Delsarte–Yudin and Cohn–Woo three-point bounds for 20 particles on the sphere S⁵ with the exponential repulsion exp(−1.5r)

N = 20 classical particles lie on the unit sphere in ℝ⁶, and r is the chord between two. The energy E sums exp(−1.5r) over all 190 pairs, and E₀ is its minimum.

Bounds are rounded outwards (lower ones down, upper ones up). The percentages that pairs and triples leave or close come from the printed bounds.

Write exp(−1.5r) as f(t), with t = x·y = 1 − r²/2. The zonal polynomials of S⁵ are P₁ = t, P₂ = (6t² − 1)/5, P₃ = (8t³ − 3t)/5, P₄ = (80t⁴ − 48t² + 3)/35, … By the addition theorem, each structure factor S_k = 1 + (1/10) Σ_pairs P_k(t) is a sum of squares. For h = Σ c_k P_k,
E = 200 c₀ − 10 h(1) + Σ_pairs (f − h) + 10 Σ_(k≥1) c_k S_k,
so E₀ ≥ 200 c₀ − 10 h(1) if h ≤ f and c₁, c₂, … ≥ 0.

Where should h touch f? The uniform moments are ⟨t^j⟩ = 0, 1/6, 0, 1/16, … If S₁ to S_m vanished, a particle's 19 partners would have Σ t^j = 20⟨t^j⟩ − 1 = −1, 7/3, −1, 1/4, … up to j = m. Rule m, the Gauss or Radau quadrature for these sums, puts w partners at each root t of a polynomial. As f's derivatives are nonnegative, its Hermite interpolant there is an h ≤ f. Each has c_k ≥ 0, and proves E₀ ≥ 10 Σ w f. The last column is the rule's own 1 + Σ w P_(m+1)(t), which no real configuration can make negative. All entries are calculated from the unrounded t and w.
m | polynomial | t (w) | f(t) | lower bound | S_(m+1)
1 | 19t + 1 | −1/19 (19) | 0.1134 | 21.55 | −2.7
2 | (t + 1)(27t − 2) | −1 (2.24), 2/27 (16.76) | 0.04979, 0.1299 | 22.879 | −2.0
3 | 39t² + 15t − 4 | −0.566 (5.95), 0.181 (13.05) | 0.07033, 0.1467 | 23.3287 | 0.85
At m = 4 the rule needs w = −3.9 at t = −1. Rule 3 has S₅ = 2.3, S₆ = 0.91, S₇ = 0.23, S₈ = 1.2, S₉ = 1.2, and nothing negative up to k = 16, so by duality those degrees add nothing.

For an explicit h of degree 3, round the nodes to −0.55, −0.55, 0.2, 0.2 (doubled where h is tangent). Calculated unrounded and shown to 6 decimals, f's divided differences are
order 0: 0.071288, 0.071288, 0.149963, 0.149963
order 1: 0.060734, 0.1049, 0.177834
order 2: 0.058888, 0.097246
order 3: 0.051144
h = 0.071288 + 0.060734(t + 0.55) + 0.058888(t + 0.55)² + 0.051144(t + 0.55)²(t − 0.2)
= 0.119411 + 0.12973t + 0.104918t² + 0.051144t³
= 0.136898 + 0.148909 P₁ + 0.087432 P₂ + 0.031965 P₃.
Here f − h = (t + 0.55)²(t − 0.2)² f⁽⁴⁾(ξ)/24 ≥ 0, h(1) = 0.4052 and E₀ ≥ 23.327.

Could real particles follow rule 3? Call its shells A, B. The polynomials ℓ_a = Σ ℓ_ak P_k that are 1 on shell a and 0 on the others are 0.2426 − 1.3385 P₁, 0.7574 + 1.3385 P₁. Sums of their products would be uniform averages, so a pair in shell c, at t, would carry 20 Σ ℓ_ak ℓ_bk P_k(t)/n_k − ℓ_a(1)δ_bc − ℓ_b(1)δ_ac triangles with the other sides a and b, where n_k = 1, 6 counts harmonics. The table uses the unrounded t and ℓ.
ab on c | Gram determinant | count
AA on A | −0.323 | −0.01
AB on A | 0.443 | 4.958
BB on A | 0.577 | 8.094
AA on B | 0.443 | 2.259
AB on B | 0.577 | 3.688
BB on B | 0.913 | 8.364
The count is negative for AA on A. About one particle, each of its B partners would see others at azimuthal cosines −0.619 (×3.688), 0.153 (×8.364), so (from the unrounded values) their structure factors on S⁴ would start 0, 0, 0.27, 1.12, 2.16, 0.62.

For three distinct particles x, y, z let u = x·y, v = x·z, p = y·z − uv and q = (1 − u²)(1 − v²). The zonal polynomials of the azimuths about x become Q₀ = 1, Q₁ = p, Q₂ = (5p² − q)/4, Q₃ = (7p³ − 3pq)/4, Q₄ = (21p⁴ − 14p²q + q²)/8, Q₅ = (33p⁵ − 30p³q + 5pq²)/8, … Averaged over triples, M_k[i, j] = 18⟨u^i v^j Q_k⟩ + ⟨u^(i+j) (1 − u²)^k⟩ is positive semidefinite, by the same addition theorem, and the Gram determinant requires q ≥ p². A semidefinite program adds this up to total degree D, and interval arithmetic verifies its bound.
D | moments | nearest shells t (w) with w > 0.06, uncertified | lower bound | seconds
6 | 22 | −0.57 (5.9), 0.18 (13) | 23.3291 | 0.2
8 | 40 | −0.57 (5.9), −0.29 (0.1), 0.18 (12.5), 0.25 (0.6) | 23.3303 | 0.2
10 | 66 | −0.62 (0.4), −0.56 (5.5), 0.03 (0.4), 0.18 (12.7) | 23.3305 | 1.0
12 | 101 | −0.56 (6), 0.18 (13) | 23.3306 | 2.4
14 | 146 | −0.56 (6), 0.18 (13) | no gain | 7.5
16 | 203 | −0.56 (6), 0.18 (13) | no gain | 23

The best of 1000 numerical descents has, numerically, the same distances around every particle. Its pairs lie at t = −0.656 (×20), −0.508 (×40), 0.164 (×80), 0.180 (×40), 0.312 (×10), where f = 0.06523, 0.07390, 0.1438, 0.1465, 0.1721 (at the unrounded t). Its verified energy gives 23.3306 ≤ E₀ ≤ 23.3419. Random positions average 26.954, so the correlation energy (the amount that the upper bound saves) is 3.612. Pairs alone leave 0.37% of the correlation energy. Triples close 3.0% of that at D = 6, 12.1% at D = 8, 13.6% at D = 10, 14.4% at D = 12, 14.4% at D = 14 and 14.4% at D = 16, leaving 0.31%.

At D = 8 the gain over pairs (uncertified) falls to 58% without M₀, 26% without M₁ and 51% without M₂. It stays above 95% without any one of q ≥ p², M₃ and M₄. At D = 12, S₁ to S₅ are 0, 0, 0.0060, 0.85, 2.3 in the relaxed optimum (where 0 means under 10⁻⁴) and 0, 0.0020, 0, 0.93, 2.1 in the trial. On the trial, the certificate's slack comes from penalized triangles (46%), pairs off the contacts (18%), M₃ (16%), M₄ (10%), M₂ (10%) and smaller terms (under 1%). No pair's slack can exceed the gap, so interval bounds on it show that a ground state has every r ≥ 0.57.